A trapped electron with 28 nuclei, in a field

An electron spin 1/2 has H = 200 Sᶻ + Σ A S·I (model values, MHz) with 8 × ³⁹K (I = 3/2, A = 12), 8 × ³⁹K (I = 3/2, A = 4) and 12 × ²³Na (I = 3/2, A = 2). Bound the lowest energy E at M = Sᶻ + Σ Iᶻ = −33/2, −1/2 and 59/2.

Bounds are rounded outwards (lower ones down, upper ones up), and the pieces' minima and the coefficients in Hψ/ψ are rounded down. Gains and percentages come from the printed bounds.

A star of bonds has no sign problem, so by Perron–Frobenius each group's total spin K is maximal in the lowest state, K = (12, 12, 18). Give each a piece A S·K + βSᶻ − μm, with m = Sᶻ + Kᶻ. These sum to H − μM if Σβ = 200 + 2μ, and then E ≥ μM + the sum of their minima. Their lower Breit–Rabi levels are −A/4 − μm − ½√(A²(K+½)² + 2Aβm + β²), or AK/2 ± β/2 − μm in the stretched states m = ±(K+½). With μ = 0, β = (135, 45, 20) gives E ≥ −142.629 − 47.543 − 28.647 = −218.819 at every M.

Barta's bound is E ≥ min Hψ/ψ for any ψ > 0, with the off-diagonal elements made negative. View a group as 2K qubits with n up, and take ψ = Π zⁿ. To the diagonal energy, flip-flops add −Σ|A|z(2K − n)/2 with the electron up, and −Σ|A|n/(2z) with it down.

M = −33/2. The basis state Sᶻ = −1/2, Kᶻ = (12, −10, −18) gives E ≤ −(200 + 12×12 − 4×10 − 2×18)/2 = −134. With μ = −2.2 the minima are:
  A = 12, β = 71.6, at m = 13/2: −3 + 14.3 − ½√(150² + 11169.6 + 71.6²) ≥ −87.184
  A = 4, β = 72, at m = −11/2: −1 − 12.1 − ½√(50² − 3168 + 72²) ≥ −46.701
  A = 2, β = 52, at m = −33/2: −0.5 − 36.3 − ½√(37² − 3432 + 52²) ≥ −49.459
So E ≥ −87.184 − 46.701 − 49.459 + 36.3 = −147.044. With z = (1.56, 0.433, 0.178), Hψ/ψ is at least:
  electron up, Σn = 25: −265.832 + 15.36n₁ + 2.866n₂ + 1.178n₃, least at (0, 0, 25): −236.382
  electron down, Σn = 26: 14 − 9.847n₁ − 6.619n₂ − 6.618n₃, least at (24, 2, 0): −235.566
So E ≥ −236.382 by Barta. Diagonalizing 721 states certifies [−144.806, −144.805], with ⟨Kᶻ⟩ ≈ (6.74, −6.18, −16.67).

M = −1/2. The basis state Sᶻ = −1/2, Kᶻ = (12, 6, −18) gives E ≤ −(200 + 12×12 + 4×6 − 2×18)/2 = −166. With μ = −1.5 the minima are:
  A = 12, β = 48, at m = 21/2: −3 + 15.75 − ½√(150² + 12096 + 48²) ≥ −83.297
  A = 4, β = 77, at m = 7/2: −1 + 5.25 − ½√(50² + 2156 + 77²) ≥ −47.192
  A = 2, β = 72, at m = −29/2: −0.5 − 21.75 − ½√(37² − 4176 + 72²) ≥ −46.628
So E ≥ −83.297 − 47.192 − 46.628 + 0.75 = −176.367. With z = (1.7, 1.6, 1), Hψ/ψ is at least:
  electron up, Σn = 41: −371.6 + 16.2n₁ + 5.2n₂ + 2n₃, least at (0, 5, 36): −273.6
  electron down, Σn = 42: 14 − 9.53n₁ − 3.25n₂ − 2n₃, least at (24, 18, 0): −273.22
So E ≥ −273.6 by Barta. Diagonalizing 1165 states certifies [−173.663, −173.662], with ⟨Kᶻ⟩ ≈ (10.19, 4.51, −14.76).

M = 59/2. The basis state Sᶻ = −1/2, Kᶻ = (12, 12, 6) gives E ≤ −(200 + 12×12 + 4×12 + 2×6)/2 = −202. With μ = −0.86 the minima are:
  A = 12, β = 57.28, at m = 23/2: −3 + 9.89 − ½√(150² + 15809.28 + 57.28²) ≥ −95.079
  A = 4, β = 36, at m = 23/2: −1 + 9.89 − ½√(50² + 3312 + 36²) ≥ −33.265
  A = 2, β = 105, at m = 11/2: −0.5 + 4.73 − ½√(37² + 2310 + 105²) ≥ −56.401
So E ≥ −95.079 − 33.265 − 56.401 − 25.37 = −210.115. With z = (4.77, 16.3, 33.6), Hψ/ψ is at least:
  electron up, Σn = 71: −2692.88 + 34.62n₁ + 34.6n₂ + 34.6n₃, least at (11, 24, 36): −236.06
  electron down, Σn = 72: 14 − 7.258n₁ − 2.123n₂ − 1.03n₃, least at (24, 24, 24): −235.864
So E ≥ −236.06 by Barta. Diagonalizing 196 states certifies [−206.360, −206.359], with ⟨Kᶻ⟩ ≈ (11.63, 11.17, 7.18).

Each bound's distance from the upper end of E's enclosure, relative to that end's gain below the basis state. The last two bounds optimize a log ψ that is quadratic in the n's:
M | gain | pieces | Barta | quadratic, lower | quadratic, upper
−33/2 | 10.805 | 21% | 848% | −149.08 (40%) | −144.779 (0.24%)
−1/2 | 7.662 | 35% | 1304% | −180.17 (85%) | −173.598 (0.84%)
59/2 | 4.359 | 86% | 681% | −210.58 (96.8%) | −206.298 (1.4%)